Handy–Bessis bounds for the well 0.5x⁸ + 6x² − 3x

A particle on the whole line has H = p² + V, with V = 0.5x⁸ + 6x² − 3x and ħ = 2m = 1. Bound the lowest level, E₀.

Bounds, including derived ones, are rounded outwards (lower ones down, upper ones up). Widths come from the printed numbers.

The lowest state has no node, so μₜ = ∫xᵗψ dx are the moments of a positive measure. For a test function h, (H − E)h = R with
  R = −h″ + (0.5x⁸ + 6x² − 3x − E)h.
At E = E₀, ∫Rψ dx = 0. Taking h = xᵗ gives
  0.5μₜ₊₈ + 6μₜ₊₂ − 3μₜ₊₁ − Eμₜ − t(t − 1)μₜ₋₂ = 0
With μ₀ = 1, in terms of E, μ₁, μ₂, μ₃, μ₄ and μ₅,
  μ₈ = 2E + 6μ₁ − 12μ₂
  μ₉ = 2Eμ₁ + 6μ₂ − 12μ₃
  μ₁₀ = 4 + 2Eμ₂ + 6μ₃ − 12μ₄
  μ₁₁ = 12μ₁ + 2Eμ₃ + 6μ₄ − 12μ₅

Their Hankel matrix must be positive. For instance,
  μ₆μ₈ − μ₇² = 2Eμ₆ + 6μ₁μ₆ − 12μ₂μ₆ − μ₇² ≥ 0
  μ₈μ₁₀ − μ₉² = 8E + 24μ₁ − 48μ₂ + 4E²μ₂ + 12Eμ₃ − 24Eμ₄ − 4E²μ₁² − 12Eμ₁μ₂ + 36μ₁μ₃ + 48Eμ₁μ₃ − 72μ₁μ₄ − 36μ₂² − 24Eμ₂² + 72μ₂μ₃ + 144μ₂μ₄ − 144μ₃² ≥ 0
Where that fails, some h has R > 0, which the integral above forbids at E₀. At E = 1,
  h = x⁴ − x³ − 3x² + x + 4.5
  h″ = 12x² − 6x − 6
  R = 0.5x¹² − 0.5x¹¹ − 1.5x¹⁰ + 0.5x⁹ + 2.25x⁸ + 6x⁶ − 9x⁵ − 16x⁴ + 16x³ + 15x² − 8.5x + 1.5
R is positive, with minimum 0.48 at x ≈ 0.229. As h > 0 too, the local energy E + R/h exceeds E, and E₀ > 1 (Barta).
At E = 2.8,
  h = x⁶ − 1.6x⁵ − 5x⁴ + 5.7x³ + 11x² − 6.3x − 8.4
  h″ = 30x⁴ − 32x³ − 60x² + 34.2x + 22
  R = 0.5x¹⁴ − 0.8x¹³ − 2.5x¹² + 2.85x¹¹ + 5.5x¹⁰ − 3.15x⁹ + 1.8x⁸ − 12.6x⁷ − 28x⁶ + 53.68x⁵ + 32.9x⁴ − 54.76x³ − 2.3x² + 8.64x + 1.52
R is positive, with minimum 0.13 at x ≈ −0.233. Here h changes sign at x ≈ −0.867 and 1.48. Kept only where h < 0, so that hR < 0, the test function is a trial state of energy below E, so E₀ < 2.8.
The table has the best bounds found as more moments are used, each with an exactly checked h. Diagonalization guides the search for E. The interval's width is relative to the first excitation energy, E₁ − E₀ ≈ 5.43.

moments up to | matrix size | E₀ | width | seconds
x⁸ | 5 | ≥ −0.4 | — | 0.02
x¹⁰ | 6 | ≥ −0.4 | — | 0.03
x¹² | 7 | ≥ 1.4 | — | 0.03
x¹⁴ | 8 | [1.4, 2.65] | 0.23 | 0.04
x¹⁶ | 9 | [2.08, 2.56] | 0.088 | 0.05
x²⁰ | 11 | [2.182, 2.225] | 0.0079 | 0.07
x²⁴ | 13 | [2.1923, 2.1950] | 5.0×10⁻⁴ | 0.1
x²⁸ | 15 | [2.19419, 2.19435] | 2.9×10⁻⁵ | 0.2
x³² | 17 | [2.194258, 2.194292] | 6.3×10⁻⁶ | 0.2
x⁴⁰ | 21 | [2.19428003, 2.19428059] | 1.0×10⁻⁷ | 0.4

Any positive factor may multiply both the measure and the test function, which changes the recursion. With moments up to x¹⁶, and factors scaled to the diagonalized state's size:

factor | E₀ | width
exp(−0.5x²) | [2.175, 2.238] | 0.012
exp(−x²) | [2.174, 2.218] | 0.0081
exp(−3x²) | [2.13, 2.42] | 0.053
exp(−0.4x⁴) | [2.09, 2.52] | 0.079
exp(−x⁴) | ≤ 3.0 | —
exp(−2x⁴) | ≤ 3.2 | —

With the factor exp(−x²),
  R = −h″ + 4xh′ + (0.5x⁸ + 2x² − 3x + 2 − E)h
  0.5μₜ₊₈ + 2μₜ₊₂ − 3μₜ₊₁ + [2(2t + 1) − E]μₜ − t(t − 1)μₜ₋₂ = 0
At E = 2.1,
  h = x⁶ − 5x⁴ − 20x³ − 10x² + 110x + 184
  h′ = 6x⁵ − 20x³ − 60x² − 20x + 110
  h″ = 30x⁴ − 60x² − 120x − 20
  R = 0.5x¹⁴ − 2.5x¹² − 10x¹¹ − 5x¹⁰ + 55x⁹ + 94x⁸ − 3x⁷ + 13.9x⁶ − 25x⁵ − 69.5x⁴ + 12x³ + 19x² − 3x + 1.6
R is positive, with minimum 0.50 at x ≈ 0.666. Also h > 0, so E₀ > 2.1.
At E = 2.3,
  h = x⁴ + 2x³ + 1.5x² − 7x − 12.2
  h′ = 4x³ + 6x² + 3x − 7
  h″ = 12x² + 12x + 3
  R = 0.5x¹² + x¹¹ + 0.75x¹⁰ − 3.5x⁹ − 6.1x⁸ + 2x⁶ + x⁵ + 12.7x⁴ + 4.9x³ − 3.85x² − 1.3x + 0.66
R is positive, with minimum 0.14 at x ≈ 0.346. Here h changes sign at x ≈ −1.50 and 1.74, so E₀ < 2.3.

moments up to | E₀ with this factor | width | seconds
x⁸ | ≥ 0.9 | — | 0.02
x¹⁰ | [1.77, 3.3] | 0.28 | 0.03
x¹² | [2.03, 2.28] | 0.046 | 0.03
x¹⁴ | [2.11, 2.219] | 0.020 | 0.04
x¹⁶ | [2.174, 2.218] | 0.0081 | 0.05
x²⁰ | [2.1903, 2.1970] | 0.0012 | 0.08
x²⁴ | [2.19395, 2.19478] | 1.5×10⁻⁴ | 0.1
x²⁸ | [2.19420, 2.194323] | 2.3×10⁻⁵ | 0.2
x³² | [2.194275, 2.194292] | 3.1×10⁻⁶ | 0.2
x⁴⁰ | [2.19428018, 2.19428050] | 5.9×10⁻⁸ | 0.3

Perturbation theory about the oscillator 4x², whose lowest state is exp(−x²), multiplies that state by 1 + h₁ + h₂ + …, with
  h₁ = (2304x − 1083x² − 210x⁴ − 112x⁶ − 48x⁸)/3072
Its partial sums, of the terms as rounded, compare with the best bounds on E₀ as follows.

order | energy term | sum | (sum − nearer bound)/(E₁ − E₀)
0 and 1 | 1385/512 ≈ 2.705 | 2.705 | 0.094
2 | ≈ −1.345 | 1.360 | −0.15
3 | ≈ 8.055 | 9.415 | 1.3
4 | ≈ −211.336 | −201.921 | −38

Let E* be the lowest level for V = 0.5x⁸ + 3x² − 3x. With test functions exp(−x²) h,
  R = −h″ + 4xh′ + (0.5x⁸ − x² − 3x + 2 − E)h
  0.5μₜ₊₈ − μₜ₊₂ − 3μₜ₊₁ + [2(2t + 1) − E]μₜ − t(t − 1)μₜ₋₂ = 0
  μ₈ = −4 + 2E + 6μ₁ + 2μ₂
  μ₉ = −12μ₁ + 2Eμ₁ + 6μ₂ + 2μ₃
  μ₁₀ = 4 − 20μ₂ + 2Eμ₂ + 6μ₃ + 2μ₄
At E = 1.1,
  h = x⁶ + 30x⁴ + 300x³ + 1000x² + 1840x + 2276
  h′ = 6x⁵ + 120x³ + 900x² + 2000x + 1840
  h″ = 30x⁴ + 360x² + 1800x + 2000
  R = 0.5x¹⁴ + 15x¹² + 150x¹¹ + 500x¹⁰ + 920x⁹ + 1137x⁸ − 3x⁷ − 5.1x⁶ − 390x⁵ − 1423x⁴ − 970x³ + 744x² + 388x + 48.4
R is positive, with minimum 6.1 at x ≈ −0.208. Also h > 0, so E* > 1.1.
At E = 1.5,
  h = x⁶ + x⁵ + x⁴ − 0.7x³ − 3.5x² − 9.7x − 13.5
  h′ = 6x⁵ + 5x⁴ + 4x³ − 2.1x² − 7x − 9.7
  h″ = 30x⁴ + 20x³ + 12x² − 4.2x − 7
  R = 0.5x¹⁴ + 0.5x¹³ + 0.5x¹² − 0.35x¹¹ − 1.75x¹⁰ − 4.85x⁹ − 7.75x⁸ − 4x⁷ + 20.5x⁶ + 18.2x⁵ − 7.9x⁴ − 8.55x³ + 0.85x² + 1.05x + 0.25
R is positive, with minimum 0.13 at x ≈ −0.207. Here h changes sign at x ≈ −1.36 and 1.67, so E* < 1.5.
Moments up to x⁴⁰ put E* in [1.40037938, 1.4003809], and E* − E₀ in [−0.79390112, −0.79389928].